An entropy bound for a polygonal well

A particle in the plane has H = −∇² + N² (ħ²/2m = 1), where N = max[|−3x − 2y|, |−2x − 3y|, |−2y|]. Enclose its lowest energy E₀.

Bounds are rounded outwards (lower ones down, upper ones up). Percentage gaps come from the rounded numbers as printed.

Cut the polygon N ≤ 1 into triangles from the origin, which come in opposite pairs. Half of the polygon's sides are
  −3x − 2y = 1 from (−2/3, 1/2) to (−1/5, −1/5): area 7/60, |∇N|² = 13
  −2x − 3y = 1 from (−1/5, −1/5) to (1/4, −1/2): area 3/40, |∇N|² = 13
  −2y = 1 from (1/4, −1/2) to (2/3, −1/2): area 5/48, |∇N|² = 4
So its area is A = 2(7/60 + 3/40 + 5/48) = 71/120, and |∇N|² has the mean μ = 2(91/60 + 39/40 + 5/12)/(71/120) = 698/71.

The logarithmic Sobolev inequality and Gibbs's principle give βE₀ ≥ 2 + ln(πβ/Z) for every β > 0, where Z = ∫exp(−βN²) = A/β. The best β makes the right side 2. The logarithmic Sobolev bound is E₀ ≥ 2√(π/A) = 2√(120π/71) = 4√2130·√π/71 > 4.60.

A maximum exceeds an average, so N² ≥ (1/2)(−3x − 2y)² + (1/2)(−2x − 3y)² = 13x²/2 + 12xy + 13y²/2. With that oscillator's matrix M, E₀ ≥ √(tr M + 2√det M) = √(13 + 2√(25/4)) = 3√2 > 4.24, which is worse.

The state exp(−aN²/2) has the energy μa + 1/a. The best width of the trial state gives E₀ ≤ 2√μ = 2√(698/71) = 2√49558/71 < 6.28.

So 4.60 ≤ E₀ ≤ 6.28, a gap of 27% of the upper bound. A grid gives about 5.26 (uncertified).